Borromean windows of AAABB and its parts, in soft-core wells

Particles move in the three-dimensional continuum at zero total momentum, with H = Σkᵢpᵢ² + gΣxᵢⱼ v(rᵢⱼ), p = −i∇ and v(r) = exp(−(r/0.5)²) − exp(−r²). Here k = ħ²/2m is 1 for A and 1 for B, and x is 0 for AA, 1 for AB and 0.8 for BB. Like particles are bosons. For AAB, ABB, AAAB, AABB and AAABB, numbered as written, bound the critical g above which H has negative spectrum. Which can be bound while none of their parts is?

Bounds are rounded outwards (lower ones down, upper ones up), which can only narrow a proved window. The table's ratios come from the printed bounds, and are also rounded outwards.

Counting nodes at zero energy shows that p² + gv first binds at g₀ ∈ [3.3324, 3.3325]. So a pair binds at g₀(kᵢ + kⱼ)/x, which is in [6.664, 6.665] for AB and [8.331, 8.332] for BB.
If the kinetic energy T is at least Σaᵢⱼpᵢⱼ², with each pᵢⱼ conjugate to rᵢⱼ, then H ≥ 0 for g ≤ g₀ min(a/x). The naive shares (kᵢ + kⱼ)/(number of bodies − 1) drop each pair's overall motion, and Hall and Post's (kᵢ + kⱼ)(mᵢ + mⱼ)/Σm do not. Better still, take a simplex with squared edges Dᵢⱼ, put (Dⱼₗ − Dᵢₗ)/2Dᵢⱼ of each spectator's pₗ into pᵢⱼ, match T whenever pᵢ = −pⱼ and the rest vanish, and tune D until a is nearly proportional to x. Shares and their equations are exact rationals, used unrounded, and decimals of a/x are rounded down. In the other direction, a trial state has negative energy above g = ⟨T⟩/⟨−Σxv⟩.

AAB. For AB, the naive a/x = 1 gives 3.332, and Hall and Post's 4/3 gives 4.443. Edges D₁₂ = 38 and D₁₃ = 26 give p₁₂ = (p₁ − p₂)/2 and p₁₃ = (p₁ − p₃)/2 − (3/13)p₂. Matching needs
a₁₂ + (361/338) a₁₃ = 2
(1/4) a₁₂ + (725/676) a₁₃ = 2
so T = (4/363) p₁₂² + (676/363) (p₁₃² + p₂₃²). Now a/x ≥ 1.862, and nothing binds up to 6.204. A Gaussian with ⟨r²⟩ ≈ (5.38, 3.67) has ⟨T⟩ ≤ 2.286 and ⟨Σxv⟩ ≤ −0.2557, so its energy is negative from g = 8.941.

ABB. For AB and BB, the naive a/x = (1, 5/4) gives 3.332, and Hall and Post's (4/3, 5/3) gives 4.443. Edges D₁₂ = 21 and D₂₃ = 23 give p₁₂ = (p₁ − p₂)/2 + (1/21)p₃ and p₂₃ = (p₂ − p₃)/2. Matching needs
1.2046 a₁₂ + (1/4) a₂₃ ≈ 2
0.5998 a₁₂ + a₂₃ ≈ 2
so T ≈ 1.422 (p₁₂² + p₁₃²) + 1.147 p₂₃². Now a/x ≥ (1.422, 1.433), and nothing binds up to 4.738. A Gaussian with ⟨r²⟩ ≈ (3.59, 3.91) has ⟨T⟩ ≤ 2.442 and ⟨Σxv⟩ ≤ −0.3576, so its energy is negative from g = 6.829.

AAAB. For AB, the naive a/x = 2/3 gives 2.221, and Hall and Post's 1 gives 3.332. Edges D₁₂ = 136 and D₁₄ = 91 give p₁₂ = (p₁ − p₂)/2 and p₁₄ = (p₁ − p₄)/2 − (45/182)(p₂ + p₃). Matching needs
(3/2) a₁₂ + 1.1168 a₁₄ ≈ 2
(1/2) a₁₂ + 1.1278 a₁₄ ≈ 2
so T ≈ 0.01939 (p₁₂² + p₁₃² + p₂₃²) + 1.765 (p₁₄² + p₂₄² + p₃₄²). Now a/x ≥ 1.764, and nothing binds up to 5.878. A Gaussian with ⟨r²⟩ ≈ (5.51, 3.67) has ⟨T⟩ ≤ 3.266 and ⟨Σxv⟩ ≤ −0.3836, so its energy is negative from g = 8.515.

AABB. For AB and BB, the naive a/x = (2/3, 5/6) gives 2.221, and Hall and Post's (1, 5/4) gives 3.332. Edges D₁₂ = 60, D₁₃ = 47 and D₃₄ = 43 give p₁₂ = (p₁ − p₂)/2, p₁₃ = (p₁ − p₃)/2 − (13/94)p₂ − (2/47)p₄ and p₃₄ = (p₃ − p₄)/2. Matching needs
a₁₂ + 1.6297 a₁₃ ≈ 2
(1/4) a₁₂ + 1.4344 a₁₃ + (1/4) a₃₄ ≈ 2
0.8370 a₁₃ + a₃₄ ≈ 2
so T ≈ 0.006920 p₁₂² + 1.223 (p₁₃² + p₁₄² + p₂₃² + p₂₄²) + 0.9763 p₃₄². Now a/x ≥ (1.222, 1.220), and nothing binds up to 4.065. A Gaussian with ⟨r²⟩ ≈ (4.75, 3.73, 3.44) has ⟨T⟩ ≤ 3.594 and ⟨Σxv⟩ ≤ −0.6133, so its energy is negative from g = 5.861.

AAABB. For AB and BB, the naive a/x = (1/2, 5/8) gives 1.666, and Hall and Post's (4/5, 1) gives 2.665. Edges D₁₂ = 92, D₁₄ = 69 and D₄₅ = 56 give p₁₂ = (p₁ − p₂)/2, p₁₄ = (p₁ − p₄)/2 − (1/6)(p₂ + p₃) − (13/138)p₅ and p₄₅ = (p₄ − p₅)/2. Matching needs
(3/2) a₁₂ + (16/9) a₁₄ = 2
(1/2) a₁₂ + 1.5858 a₁₄ + (1/4) a₄₅ ≈ 2
0.9880 a₁₄ + a₄₅ ≈ 2
so T ≈ 0.009758 (p₁₂² + p₁₃² + p₂₃²) + 1.117 (p₁₄² + p₁₅² + p₂₄² + p₂₅² + p₃₄² + p₃₅²) + 0.8966 p₄₅². Now a/x ≥ (1.116, 1.120), and nothing binds up to 3.718. A Gaussian with ⟨r²⟩ ≈ (5.02, 3.78, 3.12) has ⟨T⟩ ≤ 4.652 and ⟨Σxv⟩ ≤ −0.8662, so its energy is negative from g = 5.371.

Sums of correlated Gaussians (their number and time in brackets) give upper bounds. The last column is the critical g relative to the g at which one of the cluster's pairs first binds, so it is at most 1.
cluster | critical g ≥ | ≤, small basis | ≤, large basis | ratio
AAB | 6.204 | 6.685 (8, 0.2 s) | 6.617 (32, 0.9 s) | [0.930, 0.993]
ABB | 4.738 | 5.664 (8, 0.2 s) | 5.634 (32, 0.9 s) | [0.710, 0.846]
AAAB | 5.878 | 6.621 (6, 0.2 s) | 6.524 (28, 2.6 s) | [0.881, 0.979]
AABB | 4.065 | 5.041 (10, 0.4 s) | 5.025 (48, 9.1 s) | [0.609, 0.755]
AAABB | 3.718 | 4.704 (6, 0.7 s) | 4.673 (28, 18 s) | [0.557, 0.702]
AAB is bound with no bound part for 6.617 < g ≤ 6.664. ABB is bound with no bound part for 5.634 < g ≤ 6.664. AAAB has negative spectrum before any pair does, but AAB is only excluded up to 6.204, so which of them binds first is undecided. AABB has negative spectrum before any pair does, but ABB is only excluded up to 4.738, so which of them binds first is undecided. AAABB has negative spectrum before any pair does, but AABB is only excluded up to 4.065, so which of them binds first is undecided.